A particle in a polyomino of 14 squares

· · · A ·
B C D E ·
F G H I J
K L M N ·

A to N are unit squares. Bound the lowest eigenvalue λ of the continuum −∇² in the lettered region, with ψ = 0 on its walls. How much does λ rise when one square is removed?

Bounds, including those on each rise, are rounded outwards (lower ones down, upper ones up). Gaps and rises come from the printed bounds.

Enlarging the region lowers λ, so the enclosing 5×4 box gives λ ≥ π²(1/25 + 1/16) ≥ 1.011. Rounding it into a disc of the same area 14 also lowers it (Faber–Krahn), so λ ≥ 2.4048²π/14 ≥ 1.297. Along a wall-to-wall chord of length ℓ, the kinetic energy is at least π²/ℓ² per unit probability. Summed over the axis-parallel chords through a point, 1/ℓ² is 1/25 + 1/16 = 41/400 in I; 1/16 + 1/16 = 1/8 in E and N; 1/25 + 1/9 = 34/225 in F, G and H; 1/16 + 1/9 = 25/144 in B, C, D, K, L and M; 1/25 + 1 = 26/25 in J; 1/16 + 1 = 17/16 in A. So λ ≥ 41π²/400 ≥ 1.011.

The inscribed 4×3 rectangle BCDEFGHIKLMN gives λ ≤ 25π²/144 ≤ 1.714. A better trial state mixes the normalized ground states of three rectangles, each extended by zero: u₁ on BCDEFGHIKLMN (4×3, level 1.714), u₂ on FGHIJ (5×1, level 10.27) and u₃ on AEIN (1×4, level 10.49). Where they overlap, (∫uᵢuⱼ, ∫∇uᵢ·∇uⱼ) is (0.665, 0.994) for u₁u₂; (0.213, 0.264) for u₁u₃; (0.264, 0.268) for u₂u₃. These are rounded to the safe side, and ψ = 100u₁ + 2u₂ + u₃ has ∫ψ² ≥ 10314.656 and ∫|∇ψ|² ≤ 17643.042, so λ ≤ 1.711.

Hersch's method gives each shared edge its own number p, and adds p∫ψ² over that edge to the energy on one side and −p∫ψ² on the other, which changes nothing in total. Each square then separates into intervals with these Robin coefficients at their ends (∞ at walls), and λ is at least the lowest square's level. The table gives each interval's two coefficients and its ground state, with rounded constants and coordinates measured within the square, and adds up the exact levels, each rounded down.

square | x ends: ground state | y ends: ground state | level ≥
A | (∞, ∞): sin(πx) | (−2.88, ∞): sinh(2.86(1−y)) | 9.869 − 8.187 = 1.682
B | (∞, −0.81): sin(0.741x) | (−0.6, ∞): sin(1.05(1−y)) | 0.548 + 1.108 = 1.656
C | (0.81, −0.06): cos(0.746x − 0.83) | (−0.61, ∞): sin(1.04(1−y)) | 0.556 + 1.082 = 1.638
D | (0.06, 0.39): cos(0.640x − 0.093) | (−0.55, ∞): sin(1.11(1−y)) | 0.410 + 1.234 = 1.644
E | (−0.39, ∞): sin(1.27(1−x)) | (−0.73, 2.88): sin(0.166(1−y) + 0.058) | 1.622 + 0.027 = 1.649
F | (∞, −0.8): sin(0.759x) | (0.6, 0.6): cos(1.04y − 0.52) | 0.576 + 1.089 = 1.665
G | (0.8, −0.07): cos(0.734x − 0.83) | (0.61, 0.61): cos(1.05y − 0.53) | 0.538 + 1.105 = 1.643
H | (0.07, 0.62): cos(0.769x − 0.091) | (0.6, 0.55): cos(1.02y − 0.53) | 0.591 + 1.047 = 1.638
I | (−0.62, 2.88): sin(0.518(1−x) + 0.18) | (0.83, 0.73): cos(1.17y − 0.62) | 0.268 + 1.375 = 1.643
J | (−2.88, ∞): sinh(2.86(1−x)) | (∞, ∞): sin(πy) | −8.187 + 9.869 = 1.682
K | (∞, −0.81): sin(0.741x) | (∞, −0.6): sin(1.05y) | 0.548 + 1.108 = 1.656
L | (0.81, −0.06): cos(0.746x − 0.83) | (∞, −0.61): sin(1.04y) | 0.556 + 1.082 = 1.638
M | (0.06, 0.58): cos(0.743x − 0.081) | (∞, −0.6): sin(1.05y) | 0.552 + 1.108 = 1.660
N | (−0.58, ∞): sin(1.08(1−x)) | (∞, −0.83): sin(0.702y) | 1.159 + 0.492 = 1.651

Hence λ ≥ 1.638, set by C, H and L. Subdividing tightens this. Each row below uses the optimal p on its grid for the lower bound, and Rayleigh–Ritz with piecewise biquadratic functions for the upper one. Graded parts grow as 1:3:5:… from both ends.

parts per side | numbers p | functions | lower | upper | gap/upper | time
1 | 19 | 39 | 1.645 | 1.676 | 1.8% | 8 ms
2 equal | 94 | 189 | 1.651 | 1.671 | 1.2% | 20 ms
4 equal | 412 | 825 | 1.6596 | 1.6689 | 0.56% | 50 ms
8 equal | 1720 | 3441 | 1.6639 | 1.6682 | 0.26% | 0.2 s
8 graded | 1720 | 3441 | 1.6658 | 1.6678 | 0.12% | 0.2 s
16 graded | 7024 | 14049 | 1.66714 | 1.66769 | 0.033% | 1.1 s

The certificate's 1.638 closes 92% of the gap between Faber–Krahn's 1.297 and the upper bound 1.66769.

Removing a square can only raise λ. The same method encloses the new level, here for seven of the squares, favouring the well-occupied ones, beside the (uncertified) probability that each held before. Rises are measured from [1.66714, 1.66769].

removed | probability | lower | upper | rise
B | 1.6% | 1.874 | 1.878 | 12% to 13%
D | 8.3% | 2.506 | 2.511 | 50% to 51%
E, which cuts off A | 2.5% | 1.939 | 1.941 | 16% to 17%
G | 23% | 3.087 | 3.096 | 85% to 86%
H | 25% | 3.404 | 3.408 | 104% to 105%
I, which cuts off J | 7.4% | 2.147 | 2.149 | 28% to 29%
M | 8.0% | 2.491 | 2.496 | 49% to 50%